Testing the largest local energy for a well between two plateaus

(a) A particle on the line has H = −d²/dx² + V with V = tanh³x + 8 tanh²x (ħ²/2m = 1). E₀ is its lowest energy. Put t = tanh x ∈ (−1, 1), so that t′ = 1 − t² and V = t³ + 8t², which tends to 7 on the left and 9 on the right. Let φ > 0 have −φ′/φ = W, where W = 4t. Prove or refute the claim E₀ ≤ sup Hφ/φ.
(b) A particle on the line has H = −d²/dx² + V with V = 2 tanh³x + 8 tanh²x (ħ²/2m = 1). Put t = tanh x ∈ (−1, 1), so that t′ = 1 − t² and V = 2t³ + 8t², which tends to 6 on the left and 10 on the right. Let φ > 0 have −φ′/φ = W, where W = 3t + 1/2. The rest is as in (a).

Bounds are rounded outwards (lower ones down, upper ones up). Gaps and percentages come from the rounded numbers as printed.

(a) The local energy is U = Hφ/φ = V + W′ − W². Here
  W′ = 4 − 4t² and W² = 16t²
  U = t³ − 12t² + 4
  4 − U = 12t² − t³ = t²(12 − t) ≥ 0
so sup U ≤ 4. As W runs from −4 to 4, φ decays and its energy is an average of U, and the claim is true.

The other half of Barta's inequality, E₀ ≥ inf U, holds for any other W too, and needs no decay. With W = bt³ + at, U = −b²t⁶ − (2ab + 3b)t⁴ + t³ + (−a² − a + 3b + 8)t² + a, and inf U is largest near a = 2.26 and b = −0.106. For W = 9t/4 − t³/8,
  W′ = 3t⁴/8 − 21t²/8 + 9/4 and W² = t⁶/64 − 9t⁴/16 + 81t²/16
  U = −t⁶/64 + 15t⁴/16 + t³ + 5t²/16 + 9/4
  U − 9/4 = −t⁶/64 + 15t⁴/16 + t³ + 5t²/16 = (4/5)t²(t + 5/8)² + (1/64)t⁴(t + 1)(1 − t) + 39t⁴/320 ≥ 0
so E₀ ≥ 9/4 = 2.25.

Upper bound. Take ψ = χ = (sech x)^(5/2), so that ψ′/χ = −5t/2. Averaging over the normalized χ², (n + 5)⟨tⁿ⁺¹⟩ = n⟨tⁿ⁻¹⟩, so ⟨t²⟩ = 1/6 and ⟨t³⟩ = 0. Then
  kinetic = ⟨25t²/4⟩ = 25/24
  potential = ⟨t³ + 8t²⟩ = 4/3
and E₀ ≤ 25/24 + 4/3 = 19/8 = 2.375.

So 2.250 ≤ E₀ ≤ 2.375, a gap of 5.3% of the zero-point energy. Numerically (uncertified) E₀ ≈ 2.3636. On the same scale the lower bound misses it by 4.8%, and the upper bounds 4.000 and 2.375 by 69% and 0.48%.

(b) Here
  W′ = 3 − 3t² and W² = 9t² + 3t + 1/4
  U = 2t³ − 4t² − 3t + 11/4
  13/4 − U = −2t³ + 4t² + 3t + 1/2 = (t + 1/3)²(23/6 − 2t) + (3/2)(t + 2/9)² ≥ 0
so sup U ≤ 13/4 = 3.25. As W runs from −5/2 to 7/2, φ decays and its energy is an average of U, and the claim is true.

With W = bt³ + at, U = −b²t⁶ − (2ab + 3b)t⁴ + 2t³ + (−a² − a + 3b + 8)t² + a, and inf U is largest near a = 2.14 and b = −0.217. For W = 13t/6 − t³/4,
  W′ = 3t⁴/4 − 35t²/12 + 13/6 and W² = t⁶/16 − 13t⁴/12 + 169t²/36
  U = −t⁶/16 + 11t⁴/6 + 2t³ + 7t²/18 + 13/6
  U − 25/12 = −t⁶/16 + 11t⁴/6 + 2t³ + 7t²/18 + 1/12 = (t + 2/3)²[(50/153)(t − 17/30)² + t²(t + 1)(7/48 − t/16) + 3127t²/2448] + (2t/81 + 107/2916) ≥ 0
so E₀ ≥ 25/12 > 2.083.

Upper bound. Take ψ = χ = e^(−x/4) (sech x)^(5/2), so that ψ′/χ = −5t/2 − 1/4. Averaging over the normalized χ², (n + 5)⟨tⁿ⁺¹⟩ = n⟨tⁿ⁻¹⟩ − (1/2)⟨tⁿ⟩, so ⟨t⟩ = −1/10, ⟨t²⟩ = 7/40 and ⟨t³⟩ = −23/560. Then
  kinetic = ⟨25t²/4 + 5t/4 + 1/16⟩ = 35/32 − 1/8 + 1/16 = 33/32
  potential = ⟨2t³ + 8t²⟩ = −23/280 + 7/5 = 369/280
and E₀ ≤ 33/32 + 369/280 = 2631/1120 < 2.350.

So 2.083 ≤ E₀ ≤ 2.350, a gap of 11% of the zero-point energy. Numerically (uncertified) E₀ ≈ 2.3367. On the same scale the lower bound misses it by 11%, and the upper bounds 3.250 and 2.350 by 39% and 0.57%.